Bounds from concavity in the Hubbard model on the diamond chain at n = 1/2

Spin-½ electrons move on an infinite one-dimensional lattice with sites A, B and C in each cell. Each cell's bonds, with the far end's cell offset in brackets, are A–B, A–C, B–A(1), C–A(1). Coordination numbers are 4 for A, and 2 for B and C.

  H = −Σ_bonds t T_ij + Σ_sites U d_i,

with T_ij = Σ_σ (c†_iσ c_jσ + h.c.), n_i = n_i↑ + n_i↓ and d_i = n_i↑ n_i↓. Here t = 1 and U = 8. There are n = 1/2 electrons per site, or 3/2 per cell, and e is the ground-state energy per site. What do energy bounds at other values of U prove about w = ⟨∂H/∂U⟩ per site, in any ground state at U = 8?

Bounds on e and w are rounded outwards (lower ones down, upper ones up). Gaps come from the printed numbers.

Here w = (1/3)⟨d_i on A⟩ + (2/3)⟨d_i on B and C⟩, averaged over equivalent terms. The ground state at U = 8 is a trial state at any other U, so e(U) ≤ e(8) + (U − 8)w. A lower bound at a larger U therefore limits w from below, and one at a smaller U from above.

Lower bounds come from Anderson's argument. In a symmetry-averaged state equivalent terms have equal means, so one cell of H − μ Σ n_i has the same mean as any cluster operator h with the same total coefficient for each type of term. That mean is at least the lowest level of h over all particle numbers. The equivalent sites are B ~ C. The coefficients are optimized on the sites A0 B0 C0 A1, and then on A0 B0 C0 A1 B1 C1 A2 B2, there with T_ij and S_i·S_j allowed on further pairs (S_i the spin at i), in 23 s a point. Sites are named by position, so B1 is site B of cell 1. Upper bounds are from matrix-product states of bond dimension up to 56. The gap between the two is given relative to the energy that the upper bound gains over uncorrelated sites, filled at random so as to minimize just the on-site terms. These have energy 0.

At U = 8, with sites numbered from 1 as listed, the coefficients on four sites, at μ = 0.19, round to
  h = −4(T_12 + T_13 + T_24 + T_34)/4 + 8(d_1 + d_4)/2 + 16(d_2 + d_3)/2 − 0.19(n_1 + n_4)/2 − 0.38(n_2 + n_3)/2.
With 0, 1, 2, … electrons the lowest levels are about 0.00, −2.14, −3.598, −3.04, −2.29, 1.40, 6.18, 14.21, 22.86. The proved minimum gives e ≥ [−3.5982 + 0.19 × 1.5]/3 ≥ −1.105.

At U = 16, the coefficients on four sites, at μ = 0.08, round to
  h = −4(T_12 + T_13 + T_24 + T_34)/4 + 16(d_1 + d_4)/2 + 32(d_2 + d_3)/2 − 0.08(n_1 + n_4)/2 − 0.16(n_2 + n_3)/2.
The levels are about 0.00, −2.06, −3.247, −2.42, −1.27, 6.54, 15.17, 31.13, 47.52. The proved minimum gives e ≥ [−3.2468 + 0.08 × 1.5]/3 ≥ −1.043.

The table's other lower bounds, including all those on 8 sites, come from separate certificates that are not shown. Unless stated otherwise, what follows uses the better lower bound in each row.
U | lower bound, 4 sites | lower bound, 8 sites | upper bound | gap
0 | −1.334 | −1.160 | – | –
2 | −1.236 | −1.046 | – | –
4 | −1.175 | −0.975 | −0.925 | 5.4%
6 | −1.134 | −0.929 | – | –
8 | −1.105 | −0.898 | −0.852 | 5.4%
12 | −1.067 | −0.859 | – | –
16 | −1.043 | −0.836 | −0.795 | 5.2%
24 | −1.015 | −0.810 | – | –
32 | −0.999 | −0.796 | – | –

The chords from U = 8 are:
  to 0: w ≤ (−0.852 + 1.160)/8 ≤ 0.039
  to 2: w ≤ (−0.852 + 1.046)/6 ≤ 0.033
  to 4: w ≤ (−0.852 + 0.975)/4 ≤ 0.031
  to 6: w ≤ (−0.852 + 0.929)/2 ≤ 0.039
  to 12: w ≥ (−0.859 + 0.852)/4 ≥ −0.002
  to 16: w ≥ (−0.836 + 0.852)/8 ≥ 0.002
  to 24: w ≥ (−0.810 + 0.852)/16 ≥ 0.002
  to 32: w ≥ (−0.796 + 0.852)/24 ≥ 0.002
So 0.002 ≤ w ≤ 0.031, from U = 24 and 4. The trial state has 0.012 (uncertified). With four sites the range is −0.007 to 0.061. The short chord to 12 is not the best, and over so small a step the gap 0.046 amounts to 0.012 in w.

At U = 4 the best chords go to 12 and 0: w ≥ (−0.859 + 0.925)/8 ≥ 0.008 and w ≤ (−0.925 + 1.160)/4 ≤ 0.059, against 0.027 in the trial state.
At U = 16 the best chords go to 32 and 8: w ≥ (−0.796 + 0.795)/16 ≥ −0.001 and w ≤ (−0.795 + 0.898)/8 ≤ 0.013, against 0.004 in the trial state.
These two ranges overlap, so they do not prove that w changes at all. Concavity also fills in the table: e(10) is at least the average of −0.898 and −0.859, so at least −0.879, and at most −0.852 + 2 × (0.031) ≤ −0.790.